The mixture A₅B₂C in a three-dimensional trap, with Gaussian forces

Five bosons A of mass 3, two bosons B of mass 1 and one particle C of mass 4 move in ℝ³, each with p²/2m + ½mx² (ħ = ω = 1). A pair at distance r has V = −0.5 exp(−r²) for AA, V = 2 exp(−r²) for AB, V = 2 exp(−r²) for AC, V = 0.5 exp(−r²) for BB and V = −0.5 exp(−r²) for BC. E is the ground-state energy.

Bounds, including those on the pairs' levels, are rounded outwards (lower ones down, upper ones up). The gap and percentages come from the printed numbers.

The total mass is 15 + 2 + 4 = 21. Post's identity makes H − 3/2 a sum of pair terms ½wp² + ½kr² + V, with k = mm′/21 and w = (m + m′)²/(21mm′). Bazley's projection certifies their levels.
pair | number | k | w | √(wk) | first order | level ≥
AA | 10 | 3/7 | 4/21 | 0.2857 | 0.4286 − 0.2324 | 0.1728
AB | 10 | 1/7 | 16/63 | 0.19048 | 0.2857 + 0.5611 | 0.5392
AC | 5 | 4/7 | 7/36 | 0.3333 | 0.5000 + 1.0039 | 1.1532
BB | 1 | 1/21 | 4/21 | 0.09524 | 0.1429 + 0.0962 | 0.2047
BC | 2 | 4/21 | 25/84 | 0.238095 | 0.3571 − 0.1481 | 0.1820
So E ≥ 1.5 + 10 × 0.1728 + 10 × 0.5392 + 5 × 1.1532 + 0.2047 + 2 × 0.1820 = 14.9547.

The internal kinetic energy of A₅ and B₂ can be reshared, since any normalized mix of pᵢ − P/N, pⱼ − P′/N′ and two species' relative momentum is conjugate to r, with P and P′ their total momenta. A share s from N bosons of total mass M gives like pairs w = 4s/M, and n unlike pairs √w = Σ√(s(N − 1)²/Mn) + √((M + M′)²/21MM′n). A gives 0.908 (was 5/7) to AA, 0.041 (was 2/21) to AB and 0.051 (was 4/21) to AC; B gives 0.516 (was 5/7) to AB, 0.064 (was 2/21) to BB and 0.42 (was 4/21) to BC (0.54 s to optimize).
pair | w, rounded down | √(wk) | first order | level ≥
AA | 0.908 × 4/15 ≥ 0.24213 | 0.3221 | 0.4832 − 0.2157 | 0.2461
AB | [√(0.041 × 8/75) + √(0.516 × 1/20) + √(289/6300)]² ≥ 0.19442 | 0.16666 | 0.2500 + 0.6271 | 0.5118
AC | [√(0.051 × 16/75) + √(361/6300)]² ≥ 0.11811 | 0.2598 | 0.3897 + 1.1400 | 1.0865
BB | 0.064 × 2 ≥ 0.12800 | 0.07807 | 0.1171 + 0.1166 | 0.1854
BC | [√(0.42 × 1/4) + √(3/28)]² ≥ 0.42427 | 0.28428 | 0.4264 − 0.1271 | 0.2785
Now E ≥ 1.5 + 10 × 0.2461 + 10 × 0.5118 + 5 × 1.0865 + 0.1854 + 2 × 0.2785 = 15.2539.

From above take exp(−½Σar²), with a = 0.63 for AA, 0.025 for AB, 0.16 for AC, 0.053 for BB and 0.32 for BC. A pair has ⟨r²⟩ = (3/2)R and ⟨exp(−r²)⟩ = (1 + R)^(−3/2), where R is its resistance in a network of conductances a. Modes within A have stiffness 5 × 0.63 + 2 × 0.025 + 1 × 0.16 = 3.36 and within B have stiffness 5 × 0.025 + 2 × 0.053 + 1 × 0.32 = 0.551. Energies are rounded up.
pair | R | (3/4)a(1/m + 1/m′) | (3/4)kR | ⟨V⟩ | all such pairs
AA | 2/3.36 ≈ 0.5952 | 0.3150 | 0.1914 | −0.2481 | 2.5830
AB | (4/5)/3.36 + (1/2)/0.551 + 1/0.6056 ≈ 2.797 | 0.0250 | 0.2997 | 0.2704 | 5.9510
AC | (4/5)/3.36 + 1/0.9798 ≈ 1.2587 | 0.0700 | 0.5395 | 0.5892 | 5.9935
BB | 2/0.551 ≈ 3.630 | 0.0795 | 0.1297 | 0.0502 | 0.2594
BC | (1/2)/0.551 + 1/0.83048 ≈ 2.1116 | 0.3000 | 0.3017 | −0.0910 | 1.0214
With the centre of mass, E ≤ 17.3083.

So 15.2539 ≤ E ≤ 17.3083. The gap 2.0544 is 25% of the trial state's Σ|⟨V⟩| = 8.36, and resharing closed 13% of Post's. Gaussians of the unrounded widths overshoot the reshared levels by totals of 0.0228 for AA, 1.1043 for AB, 0.5629 for AC, 0.0210 for BB and 0.1658 for BC, leaving 0.1776 for the trial state's extra kinetic energy and rounding. Repulsion wins, as E is above the free 12.

Changing only AB gives:
V for AB | A's share to AB | Post | reshared | upper
−2 exp(−r²) | 0.404 | 2.558 | 3.847 | 5.253
exp(−r²) | 0.034 | 14.202 | 14.527 | 15.750
4 exp(−r²) | 0.05 | 15.690 | 15.963 | 19.541